A lower bound on the ²S energy of I⁴⁶⁺, starting from three moments of the distance between electrons

In I⁴⁶⁺, N = 7 electrons move around a fixed nucleus of charge Z = 53. In atomic units their nonrelativistic Hamiltonian is H = Σ h_i + Σ 1/r_ij, with h = −½∇² − Z/r and the second sum over the 21 pairs. We bound E, the lowest energy with total spin S = 1/2, orbital angular momentum L = 0 and even parity, in the continuum and not just in a basis set. H conserves those and the z components of S and L, so we fix them all. States and levels of H always mean those of this sector. Working is shown rounded, but the final bounds have been verified in interval arithmetic from the exact integrals. Bounds on E are rounded outwards, and the windows between them come from the printed numbers. Some other working uses unrounded values, so its last digits may not match, and a number printed as zero may only be small.

Shells and pairs
The levels of h are −Z²/2n², which is −1404.5 for the K shell (1s) and −351.125 for the L shell (2s and 2p). Call everything orthogonal to them external, or X. There h ≥ −Z²/18 = −156.1. The lowest occupation of the shells is K²L⁵, with a one-electron energy of −(13/8)Z² = −4564.625. Its only ²S term comes from the configuration 1s² 2s 2p⁴.

The mean of any function of r₁₂ in a pair state is a combination of the direct and exchange radial integrals F^k and G^k of its k-th Legendre component. For Z = 1 these are:
integral | r₁₂ | 1/r₁₂ | 1/r₁₂²
F⁰(1s,1s) | 35/16 | 5/8 | 2/3
F⁰(1s,2s) | 1007/162 | 17/81 | 0.09007
G⁰(1s,2s) | −896/19683 | 16/729 | 512/10935
F⁰(1s,2p) | 2549/486 | 59/243 | 0.08833
G¹(1s,2p) | −896/2187 | 112/2187 | 256/3645
F⁰(2s,2s) | 2167/256 | 77/512 | 4/105
F⁰(2s,2p) | 2001/256 | 83/512 | 17/420
G¹(2s,2p) | −837/256 | 45/512 | 3/56
F⁰(2p,2p) | 1815/256 | 93/512 | 11/210
F²(2p,2p) | −165/256 | 45/512 | 2/21

They scale as 1/Z, Z and Z². Here are the pair states at Z = 53, with the mean number of pairs that the ²S term has in each.
pair | number | integrals | ⟨r₁₂⟩ | ⟨1/r₁₂⟩ | ⟨1/r₁₂²⟩
1s² ¹S | 1 | F⁰ | 0.04127 | 33.12 | 1873
1s2s ¹S | 1/2 | F⁰ + G⁰ | 0.1164 | 12.29 | 384.5
1s2s ³S | 3/2 | F⁰ − G⁰ | 0.1181 | 9.960 | 121.5
1s2p ¹P° | 2 | F⁰ + (1/3)G¹ | 0.09638 | 13.77 | 313.9
1s2p ³P° | 6 | F⁰ − (1/3)G¹ | 0.1015 | 11.96 | 182.4
2s² ¹S | 0 | F⁰ | 0.1597 | 7.971 | 107.0
2s2p ¹P° | 1 | F⁰ + (1/3)G¹ | 0.1269 | 10.14 | 163.9
2s2p ³P° | 3 | F⁰ − (1/3)G¹ | 0.1680 | 7.039 | 63.54
2p² ¹S | 4/3 | F⁰ + (2/5)F² | 0.1289 | 11.49 | 254.1
2p² ³P | 3 | F⁰ − (1/5)F² | 0.1362 | 8.695 | 93.63
2p² ¹D | 5/3 | F⁰ + (1/25)F² | 0.1333 | 9.813 | 157.8
The pairs 2s² ¹S and 2p² ¹S have the same symmetry. The element between them, −G¹(2s,2p)/√3, is 0.03562 for r₁₂ and −2.689 for 1/r₁₂.

The upper bound
Summed over the pairs, the repulsion is 33.12 + (1/2)·12.29 + (3/2)·9.960 + 2·13.77 + 6·11.96 + 10.14 + 3·7.039 + (4/3)·11.49 + 3·8.695 + (5/3)·9.813 = 242.6, so the hydrogenic state has the energy −4322.1. With Z − q in place of Z in its orbitals, it has −(13/8)(Z² − q²) + 4.577(Z − q). That is least at q = 1.41, and gives E ≤ −4325.2. Hydrogenic orbitals with the separate charges 52.6 for 1s, 51.2 for 2s and 50 for 2p, made orthogonal in order of n, give E ≤ −4327.4.

A first lower bound
Bazley's inequality says that 1/r₁₂ ≥ Π(Π r₁₂ Π)⁻¹Π for any projector Π on pair states. For each pair we may choose Π according to where the other electrons are, since that commutes with everything that acts on the pair. Take Π to project on the KK, KL or LL pair states, whichever makes the number of K electrons 2. The resulting Hamiltonian conserves the occupation of the shells. With two K electrons, each pair within the K and L shells keeps a repulsion of 1/⟨r₁₂⟩. The exception is 2s² ¹S with 2p² ¹S, whose 2 × 2 matrix has to be inverted. That gives them 6.672 and 8.267, with −1.844 between them. All other pairs keep nothing.

In K²L⁵ the repulsion kept is 24.23 + (1/2)·8.589 + (3/2)·8.464 + 2·10.38 + 6·9.849 + 7.879 + 3·5.951 + (4/3)·8.267 + 3·7.342 + (5/3)·7.503 = 192.3, which gives an energy of −4372.3. In K²L⁴X, the K and L electrons must have spin 0 or 1. Of such terms, 1s² 2s² 2p² with 1s² 2p⁴ ³P keeps the least repulsion, 24.23 + 8.589 + 3·8.464 + 10.38 + 3·9.849 + 6.672 + 7.879 + 3·5.951 + 7.342 = 137.9 in 1s² 2s² 2p², likewise 148.7 in 1s² 2p⁴, and −1.1 between them. The lower eigenvalue of that matrix is 137.8. In the same way, each other occupation that occurs in the sector has a floor under its energy.
occupation | one-electron energy ≥ | lowest term | repulsion kept | floor
K²L⁴X | −4369.6 | 1s² 2s² 2p² with 1s² 2p⁴ ³P | 137.8 | −4231.8
K²L³X² | −4174.5 | 1s² 2s² 2p with 1s² 2p³ ²P° | 97.5 | −4077.0
KL⁶ | −3511.2 | – | 0 | −3511.2
KL⁵X | −3316.2 | – | 0 | −3316.2
KL⁴X² | −3121.1 | – | 0 | −3121.1
L⁷ | −2457.9 | – | 0 | −2457.9
L⁶X | −2262.8 | – | 0 | −2262.8
L⁵X² | −2067.7 | – | 0 | −2067.7
Of the remaining occupations that symmetry doesn't rule out, K²L²X³ has the lowest floor, −3915.0.
Every floor is higher, so E ≥ −4372.3.

Spending the spare energy
The other occupations have energy to spare, and we can trade it for more repulsion in the lowest one. Write V = 1/r₁₂, W = Π(Π r₁₂ Π)⁻¹Π and Q = 1 − Π. Bazley's inequality loses Δ = ΠVΠ − W. For any operator Y, expanding (1 − r₁₂Y)†V(1 − r₁₂Y) ≥ 0 gives V ≥ Y + Y† − Y†r₁₂Y. With Y = (1 − τ)W + τVΠ, that is V ≥ ΠVΠ − (1 − τ)²Δ + τ(QVΠ + ΠVQ). The last term takes the pair out of Π, and we remove it by completing a square with any κ > 0:
V ≥ ΠVΠ − (1 − τ)²Δ − τ²σ²/κ − κQ, where σ² = ΠV²Π − (ΠVΠ)².
The best τ is Δκ/(Δκ + σ²), which recovers τΔ. In return, a pair that is outside Π now attracts with strength κ. We use this only where the other electrons' shells are those of K²L⁵ less a pair in Π, with its own κ and τ for KK, KL and LL pairs, and keep Bazley's inequality elsewhere.

For example, 1s2p ³P° has Δ = 11.96 − 1/0.1015 = 2.11 and σ² = 182.4 − 11.96² = 39.2. For small κ a class of pairs recovers about κΔ²/σ². Q can be divided as well. Let a pair with both electrons external pay κ′ in place of κ. If σ′² is the share of σ² that comes from such states, then σ²/κ becomes (σ² − σ′²)/κ + σ′²/κ′. Finding σ′² takes further exact integrals, beyond the three moments. Summed over the pairs:
pairs | Δ | σ² | σ′² | Δ²/σ²
KK | 8.90 | 775 | 538 | 0.10
KL | 23.6 | 634 | 235 | 0.88
LL | 17.7 | 413 | 263 | 0.76

Each other occupation pays for every pair whose removal leaves the same shells as removing a pair from K²L⁵. Its spare energy, the height of its floor above −4372.3, has to cover both that payment and the gain in the bound.
occupation | spare energy | payment
K²L⁴X | 140.5 | 2κ_KL + 4κ_LL
K²L³X² | 295.3 | κ′_LL
KL⁶ | 861.0 | 6κ_KK + 15κ_KL
KL⁵X | 1056 | κ_KK + 5κ_KL
KL⁴X² | 1251 | κ′_KL
L⁷ | 1914 | 21κ_KK
L⁶X | 2109 | 6κ_KK
L⁵X² | 2305 | κ′_KK

The occupation with the least to spare for each payment is K²L⁴X. A unit of its spare energy buys at first 0.88/2 = 0.44 from KL pairs or 0.76/4 = 0.19 from LL pairs, if κ′ = κ. It pays nothing for KK pairs, so only the other occupations limit κ_KK. We optimize the prices in several forms, to two digits, and note which occupation has the least left over.
form | κ_KK | κ_KL | κ_LL | κ′_KK | κ′_KL | κ′_LL | least left over | gain
all equal | 20 | 20 | 20 | 20 | 20 | 20 | K²L⁴X | 19.9
only KK pairs | 90 | 0 | 0 | 90 | 0 | 0 | L⁷ | 4.5
only KK and KL pairs | 35 | 42 | 0 | 35 | 42 | 0 | KL⁶ | 16.9
only KK and LL pairs | 90 | 0 | 31 | 90 | 0 | 31 | K²L⁴X | 14.7
κ′ = κ in each class | 71 | 27 | 15 | 71 | 27 | 15 | K²L⁴X | 22.8
all free | 70 | 27 | 13 | 2200 | 1200 | 260 | K²L⁴X | 31.1

The proof
KK pairs: σ²/κ is 237/70 + 538/2200 = 3.63, so take τ = 0.71 ≈ 8.90/(8.90 + 3.63). The loss is 0.29²·8.90 + 0.71²·3.63 = 2.58.
KL pairs: σ²/κ is 399/27 + 235/1200 = 15.0, so take τ = 0.61 ≈ 23.6/(23.6 + 15.0). The loss is 0.39²·23.6 + 0.61²·15.0 = 9.15.
LL pairs: σ²/κ is 150/13 + 263/260 = 12.5, so take τ = 0.59 ≈ 17.7/(17.7 + 12.5). The loss is 0.41²·17.7 + 0.59²·12.5 = 7.35.
So K²L⁵ keeps a repulsion of 242.6 − 19.1 = 223.5, for an energy of −4341.1. After paying, the lowest other floors are −4231.8 − 2·27 − 4·13 = −4337.8 for K²L⁴X, −4077.0 − 260 = −4337.0 for K²L³X² and −3511.2 − 6·70 − 15·27 = −4336.2 for KL⁶.

Result
−4341.2 ≤ E ≤ −4327.4. The window of 13.8 is 5.7% of the hydrogenic state's repulsion, where Bazley's inequality alone left 44.9.